The order of the levels of a charge screened by a Gaussian cloud

In the continuum in three dimensions, H = −½∇² + V(r) in atomic units, with V(r) = −erfc(0.02r)/r. A level's label starts with its number of radial nodes plus ℓ + 1. In what order do the lowest levels come, and how short a proof does each step have?

Bounds are rounded outwards (lower ones down, upper ones up), and each staircase's heights away from the curve that it bounds, sometimes with an extra margin. Gaps between levels come from the printed numbers.

At a fixed energy ε, w = √r times the radial function obeys w″ = Qw in the variable ln r, with Q = (ℓ + ½)² + 2r²(V − ε). By Sturm's theorem its zeros count the sector's levels below ε, and raising Q can only remove zeros. So a staircase above Q can prove that one level is below ε, and a staircase below Q that the next is above. The table lists consecutive levels from a validated integration, with the running number of states, not counting spin. It then gives the gap to the next level, between the middles of their intervals and relative to the lower one's binding energy, a separating ε, and the fewest steps found for the two staircases, with at most 60 each and round radii.

level | E between | states | gap | ε | steps
1s | −0.4775 and −0.4774 | 1 | 79% | −0.22 | 5 + 4
2s | −0.1025579 and −0.1025578 | 2 | 0.035% | – | none found
2p | −0.1025222 and −0.1025221 | 5 | 67% | −0.07 | 6 + 6
3s | −0.0335949 and −0.0335948 | 6 | 0.23% | – | none found
3p | −0.0335175 and −0.0335174 | 9 | 0.47% | – | none found
3d | −0.033362 and −0.033361 | 14 | 68% | −0.022 | 6 + 9
4s | −0.010519 and −0.010518 | 15 | 1.2% | – | none found
4p | −0.010394 and −0.010393 | 18 | 2.5% | – | none found
4d | −0.010138 and −0.010137 | 23 | – | – | –

On a step of height ±k², let a be k times its length in ln r. Then y = w′/w becomes k(y + k tanh a)/(k + y tanh a) for +k², and k(y − k tan a)/(k + y tan a) for −k². A finite first step starts w at y = k, and the last step adds a zero if it's entered with y < −k. A wall is an infinitely high step, which starts w at zero or ends the count. Each row gives the radius where a step ends, its height (proved in interval arithmetic), a, the new y and the zeros so far. The proof itself uses unrounded a and y.

For 1s < −0.22, Q = 0.25 + 0.44r² − 2r erfc(0.02r), and a staircase above Q must give at least one zero:
r | height | a | y | zeros
0.35 | 0.26 | – | 0.5099 | 0
0.81 | −0.39 | 0.5240 | 0.1012 | 0
3.3 | −1.05 | 1.439 | −4.378 | 0
6.5 | 7.74 | 1.886 | 3.423 | 1
∞ | wall | – | – | 1

For 2s > −0.22, Q = 0.25 + 0.44r² − 2r erfc(0.02r), and a staircase below Q must give at most one zero:
r | height | a | y | zeros
0.105 | 0.04 | – | 0.2000 | 0
0.41 | −0.49 | 0.9535 | −0.5606 | 0
4.9 | −1.82 | 3.347 | −0.9211 | 1
∞ | 2.09 | – | k ≈ 1.446 | 1

For 2p < −0.07, Q = 2.25 + 0.14r² − 2r erfc(0.02r), and a staircase above Q must give at least one zero:
r | height | a | y | zeros
1.75 | 2.26 | – | 1.503 | 0
3.2 | −0.68 | 0.4977 | 0.5302 | 0
7.6 | −2.25 | 1.297 | −2.132 | 0
10 | 0.71 | 0.2312 | −4.566 | 0
15.5 | 15.4 | 1.720 | 9.705 | 1
∞ | wall | – | – | 1

For 3s > −0.07, Q = 0.25 + 0.14r² − 2r erfc(0.02r), and a staircase below Q must give at most two zeros:
r | height | a | y | zeros
0.1 | 0.05 | – | 0.2236 | 0
0.3 | −0.34 | 0.6406 | −0.1641 | 0
0.7 | −1.06 | 0.8723 | −1.716 | 0
2.55 | −3.65 | 2.470 | −0.1150 | 1
11.5 | −5.16 | 3.422 | −0.7794 | 2
∞ | 1.63 | – | k ≈ 1.277 | 2

For 3d < −0.022, Q = 6.25 + 0.044r² − 2r erfc(0.02r), and a staircase above Q must give at least one zero:
r | height | a | y | zeros
3.4 | 6.26 | – | 2.502 | 0
5.4 | 0.48 | 0.3205 | 1.282 | 0
7.4 | −1.95 | 0.4400 | 0.4360 | 0
15.5 | −3.67 | 1.416 | −4.822 | 0
26.5 | 13.12 | 1.943 | 4.847 | 1
∞ | wall | – | – | 1

For 4s > −0.022, Q = 0.25 + 0.044r² − 2r erfc(0.02r), and a staircase below Q must give at most three zeros:
r | height | a | y | zeros
0.072 | 0.1 | – | 0.3162 | 0
0.22 | −0.2 | 0.4995 | 0.05209 | 0
0.42 | −0.6 | 0.5009 | −0.3587 | 0
0.84 | −1.4 | 0.8201 | −2.411 | 0
2.5 | −4.2 | 2.235 | 0.08242 | 1
3.9 | −6.2 | 1.107 | −4.595 | 1
20 | −11.1 | 5.446 | −0.3568 | 3
26 | −5.1 | 0.5925 | −2.100 | 3
∞ | 5.9 | – | k ≈ 2.429 | 3